Quantum bond vibrations in an acyclic C₁₄H₁₆²⁻ skeleton

In a Su–Schrieffer–Heeger model without Coulomb terms, 16 π electrons in all, each of spin ½, move on 14 carbon atoms, bonded along 1–2–3–4–5–6–7–8–9–10–11, 3–14, 5–12–13. The one-electron matrix h has −t on each of the 13 bonds, and each t is the coordinate of its own untruncated oscillator, with the potential (t − 1)²/κ and the quantum ω. In units of an unstrained bond's hopping, κ = 0.8 and ω = 0.05. Enclose the ground energy E, counted from the free oscillators' zero-point energy.

Bounds are rounded outwards (lower ones down, upper ones up), and both terms of a bond's energy are rounded so as to lower it. The tables' gaps come from the printed numbers.

At t = 1, det(x + h) = (x² − x − 1)(x² + x − 1)(x¹⁰ − 10x⁸ + 33x⁶ − 41x⁴ + 17x² − 1). The occupied Hückel levels are −2.132, −1.816, −1.618, −1.187, −0.823, −0.618, −0.265, 0.265, which give −16.388. A Lewis structure that doubles 1–2, 3–14, 4–5, 6–7, 8–9, 10–11, at t = 1.8, gives E ≤ −6·2.8 = −16.8.

At any geometry the electrons' energy is at least −tr|X| + 2μ, with X = h − μ, and tr|X| ≤ tr(A + XA⁻¹X)/2 for every matrix A > 0. That is quadratic in the t's, so H lies above a set of softened harmonic oscillators. For μ = 0 and a diagonal A, each atom adds −A/2. A bond gains −ct², with c the mean of 1/A on its two atoms, and its ground energy is −c/(1 − κc) + (ω/2)(√(1 − κc) − 1).
A = 2.2, as in McClelland's bound, gives E ≥ −14·1.1 − 13(0.7143 + 0.0051) = −24.7522. Better, take A = 1.7 on the four atoms with one bond, 2.2 on the eight atoms with two bonds and 2.6 on the two atoms with three bonds:
three bonds of type 1–2: c = 195/374, 1 − κc = 109/187, energy −0.8945 − 0.006
one bond of type 1–3: c = 215/442, 1 − κc = 135/221, energy −0.7963 − 0.0055
four bonds of type 2–2: c = 5/11, 1 − κc = 7/11, energy −0.7143 − 0.0051
five bonds of type 2–3: c = 60/143, 1 − κc = 95/143, energy −0.6316 − 0.0047
So E ≥ −(4·1.7 + 8·2.2 + 2·2.6)/2 − 3·0.9005 − 1·0.8018 − 4·0.7194 − 5·0.6363 = −24.3624.

From above, relaxing the bonds to t = 1 + κp, with p the bond order, moves the levels to −3.09, −2.70, −2.42, −1.86, −1.46, −1.08, −0.39, 0.39, at an elastic cost of 4.450. From the unrounded levels, that determinant gives E ≤ −20.785, and mixing in states with one phonon and one electron–hole pair gives E ≤ −20.812 (20 ms). The unrounded levels' HOMO–LUMO gap goes from 0.353 to 0.694. The tables give upper minus lower bound relative to the upper bound's gain over Hückel, here 4.424. The choice A = |X|, with μ at the Fermi level, makes the inequality exact at one geometry. At the relaxed one its diagonal is 1.67, 2.06, 2.38, 1.79, 2.28, 1.90, 1.96, 2.00, 1.88, 2.12, 1.54, 2.07, 1.64, 1.41. The first two rows are worked above, and the last bound is a separate certificate with a full matrix A.
A | E ≥ | gap
a number | −24.7522 | 89%
by number of bonds | −24.3624 | 80%
|X| with every t ≈ 1.50 | no bound: the oscillators are unstable | undefined
|X| at the relaxed geometry | no bound: the oscillators are unstable | undefined
optimized (40 ms) | −20.935 | 2.8%

The optimized A leaves frequencies of 0.27, 0.31, 0.37, 0.45, 0.46, 0.53, 0.56, 0.64, 0.68, 0.73, 0.77, 0.78, 0.80 times ω. Against the determinant it loses 0.150, 5.1% of that in the potential's minimum and 94.9% in zero-point energy, while the phonon admixture gains 0.027. Uncertified:
bonds | Hückel p | relaxed t | mean t in the lower bound
1–2 | 0.90 | 1.76 | 1.74
2–3 | 0.41 | 1.26 | 1.26
3–4 | 0.57 | 1.46 | 1.45
3–14 | 0.66 | 1.57 | 1.57
4–5 | 0.51 | 1.40 | 1.41
5–6 | 0.61 | 1.54 | 1.50
5–12 | 0.45 | 1.30 | 1.31
6–7 | 0.59 | 1.42 | 1.44
7–8 | 0.65 | 1.55 | 1.53
8–9 | 0.62 | 1.48 | 1.49
9–10 | 0.57 | 1.43 | 1.42
10–11 | 0.78 | 1.65 | 1.65
12–13 | 0.87 | 1.73 | 1.72

one change | range of relaxed t | E ≥, relaxed A | E ≥, optimized A | E ≤ | gap
ω = 0.03 | as above | unstable | −20.878 | −20.801 | 1.7%
ω = 0.3 | as above | unstable | −21.560 | −20.921 | 14%
ω = 0.5 | as above | unstable | −21.995 | −20.990 | 22%
ω = 1 | as above | unstable | −22.968 | −21.126 | 39%
κ = 0.1 | 1.04 to 1.09 | −16.955 | −16.954 | −16.935 | 3.5%
κ = 0.2 | 1.08 to 1.18 | −17.522 | −17.521 | −17.485 | 3.3%
κ = 0.3 | 1.11 to 1.28 | −18.089 | −18.088 | −18.036 | 3.2%
κ = 1.2 | 1.35 to 2.15 | unstable | −23.255 | −23.055 | 3.0%
κ = 1.5 | 1.40 to 2.44 | unstable | −25.041 | −24.750 | 3.5%